Ground-state bootstrap of a chain of double wells

On the whole of ℝ³, with ħ = 1, H = ½(p_x² + p_y² + p_z²) + V and
  V = −0.5(x² + y² + z²) + (x⁴ + y⁴ + z⁴) + (y − z)² + 0.25(x − y)².
Bound the ground energy E₀ on both sides.

Bounds, including derived ones, are rounded outwards (lower ones down, upper ones up). Widths, growth factors and percentages come from the printed numbers, and keep two significant digits.

Expanded, V = x⁴ + y⁴ + z⁴ − 0.25x² − 0.5xy + 0.75y² − 2yz + 0.5z². The ground state is invariant under (x, y, z) → (−x, −y, −z). The partial derivatives of V are
  V_x = 4x³ − 0.5x − 0.5y
  V_y = 4y³ − 0.5x + 1.5y − 2z
  V_z = 4z³ − 2y + z
Stationarity, ⟨[H, O]⟩ = 0, gives
  O = xp_x: ⟨p_x²⟩ = 4⟨x⁴⟩ − 0.5⟨x²⟩ − 0.5⟨xy⟩
  O = yp_y: ⟨p_y²⟩ = 4⟨y⁴⟩ − 0.5⟨xy⟩ + 1.5⟨y²⟩ − 2⟨yz⟩
  O = zp_z: ⟨p_z²⟩ = 4⟨z⁴⟩ − 2⟨yz⟩ + ⟨z²⟩
  O = xp_y − yp_x: −4⟨x³y⟩ + 4⟨xy³⟩ − 0.5⟨x²⟩ + 2⟨xy⟩ − 2⟨xz⟩ + 0.5⟨y²⟩ = 0
  O = xp_z − zp_x: −4⟨x³z⟩ + 4⟨xz³⟩ − 2⟨xy⟩ + 1.5⟨xz⟩ + 0.5⟨yz⟩ = 0
So E₀ = ⟨ε⟩, with ε = 3x⁴ + 3y⁴ + 3z⁴ − 0.5x² − xy + 1.5y² − 4yz + z².

Every state has ⟨O†O⟩ ≥ 0, and the ground state also has ⟨O†[H, O]⟩ ≥ 0, as O cannot lower its energy. For O = ∂_x + W, with a polynomial W, these are ⟨P⟩ ≥ 0 and ⟨N⟩ ≥ 0, where
  P = xV_x + W² − W_x, N = ½V_xx − 2WV_x + 0.5|∇W|², and likewise in the other variables.

From below:
  O = ∂_x + 1.1x − 0.2y: P₁ = 4x⁴ + 0.71x² − 0.94xy + 0.04y² − 1.1
  O = ∂_y − 0.2x + 1.6y − 0.6z: P₂ = 4y⁴ + 0.04x² − 1.14xy + 0.24xz + 4.06y² − 3.92yz + 0.36z² − 1.6
  O = ∂_z − 0.6y + 1.5z: P₃ = 4z⁴ + 0.36y² − 3.8yz + 3.25z² − 1.5
  ε − 0.5P₁ − 0.5P₂ − 0.5P₃ = x⁴ + y⁴ + z⁴ − 0.875x² + 0.04xy − 0.12xz − 0.73y² − 0.14yz − 0.805z² + 2.1
This equals 1.5 + vᵀGv, where the positive pivots of G's Gaussian elimination show that it is a sum of squares:
  v = (z², yz, y², xz, xy, x², 1), G = [1, 0, −0.07, 0, −0.02, −0.06, −0.4025; 0, 0.14, 0, 0.02, −0.065, 0.07, −0.07; −0.07, 0, 1, 0.065, 0, −0.06, −0.365; 0, 0.02, 0.065, 0.12, −0.07, 0, −0.06; −0.02, −0.065, 0, −0.07, 0.12, 0, 0.02; −0.06, 0.07, −0.06, 0, 0, 1, −0.4375; −0.4025, −0.07, −0.365, −0.06, 0.02, −0.4375, 0.6], pivots ≈ 1.0, 0.14, 1.0, 0.11, 0.057, 0.94, 0.020
Hence E₀ ≥ 1.5.

From above:
  O = ∂_x + 2.7x: N₄ = −21.6x⁴ + 8.7x² + 2.7xy + 3.395
  O = ∂_y + 2.9y: N₅ = −23.2y⁴ + 2.9xy − 2.7y² + 11.6yz + 4.955
  O = ∂_z + 2.9z: N₆ = −23.2z⁴ + 11.6yz + 0.2z² + 4.705
  −ε − 0.18N₄ − 0.18N₅ − 0.17N₆ = 0.888x⁴ + 1.176y⁴ + 0.944z⁴ − 1.066x² − 0.008xy − 1.014y² − 0.06yz − 1.034z² − 2.30285
This equals −3.2 + vᵀGv:
  v = (z², yz, y², xy, x², 1), G = [0.944, 0, −0.04, 0, 0, −0.517; 0, 0.08, 0, 0, 0, −0.03; −0.04, 0, 1.176, 0, −0.01, −0.507; 0, 0, 0, 0.02, 0, −0.004; 0, 0, −0.01, 0, 0.888, −0.533; −0.517, −0.03, −0.507, −0.004, −0.533, 0.89715], pivots ≈ 0.94, 0.080, 1.2, 0.020, 0.89, 0.038
Hence E₀ ≤ 3.2.

Give weight 1 to x, y and z and weight 2 to each momentum. Both conditions, for all O up to a total weight, and stationarity, for products of two such O, form a semidefinite program in the moments. Its least and greatest ⟨H⟩ bound E₀, and its duals are checked exactly. The width between the bounds is relative to the zero-point energy, E₀ − min V ≈ 2.38.

constraints | free moments | lower | upper | width | seconds
⟨V⟩ with position moments only | 21 | −0.1876 | none | — | 0.02
weight 2, without ⟨O†[H, O]⟩ ≥ 0 | 18 | 1.58 | none | — | 0.03
weight 2 (13 operators) | 18 | 1.58 | 3.10 | 0.64 | 0.05
weight 3 (32 operators) | 52 | 2.1853 | 2.262 | 0.032 | 0.3
weight 4 (71 operators) | 109 | 2.191404 | 2.1926 | 5.0×10⁻⁴ | 3
weight 5 (140 operators) | 225 | 2.19143619 | 2.1914385 | 9.7×10⁻⁷ | 41

Trial states give E₀ ≤ 2.265 (Hartree product) and E₀ ≤ 2.19143627 (24 oscillator states a variable). The bootstrap's upper bound passes the first at weight 3.

With constraints left out at weight 4, each bound's distance from the opposite end of the best interval, [2.19143619, 2.19143627], grows by the factor in brackets:

restriction | lower | upper
no O above weight 2 mixes variables | 2.19105 (×12) | 2.1951 (×3.1)
⟨O†[H, O]⟩ ≥ 0 only to weight 3, stationarity kept | 2.1853 (×190) | 2.262 (×61)
⟨O†O⟩ only to weight 3 | 2.1864 (×160) | 2.217 (×22)
no O of weight 4 acts on x | 2.1885 (×91) | 2.224 (×28)
no O of weight 4 acts on y | 2.1899 (×48) | 2.211 (×17)

The same constraints bound other means. The further columns are uncertified.

mean of | certified at weight 4 | a loose optimum at weight 2, without ⟨O†[H, O]⟩ ≥ 0 | Hartree product state
x² | [0.3069, 0.3084] | 0.46 | 0.31
y² | [0.26678, 0.26726] | 0.39 | 0.24
z² | [0.27855, 0.27914] | 0.41 | 0.26
xy | [0.02346, 0.02399] | 0.073 | 0 within 10⁻⁴
yz | [0.07094, 0.07144] | 0.17 | 0 within 10⁻⁴
xz | [0.00925, 0.00983] | 0.047 | 0 within 10⁻⁴
x⁴ | [0.25219, 0.25242] | 0.21 | 0.25
p_x² | [0.84307, 0.84385] | 0.57 | 0.84

O = 0.8x + y + z − 0.07x³ − 0.01x²y has zero mean, ⟨O[H, O]⟩ ≤ 1.2707 and ⟨O²⟩ ≥ 0.9036, so E₁ − E₀ ≤ 1.407 (diagonalization gives 1.391). The variance of y is at least 0.266, so the dipole sum rule makes its polarizability at least 4 × 0.266² ≥ 0.283. A Gaussian with variances 0.29, 0.24 and 0.25 gives E₀ ≤ 2.297, above the best upper bound by 4.4% of the zero-point energy.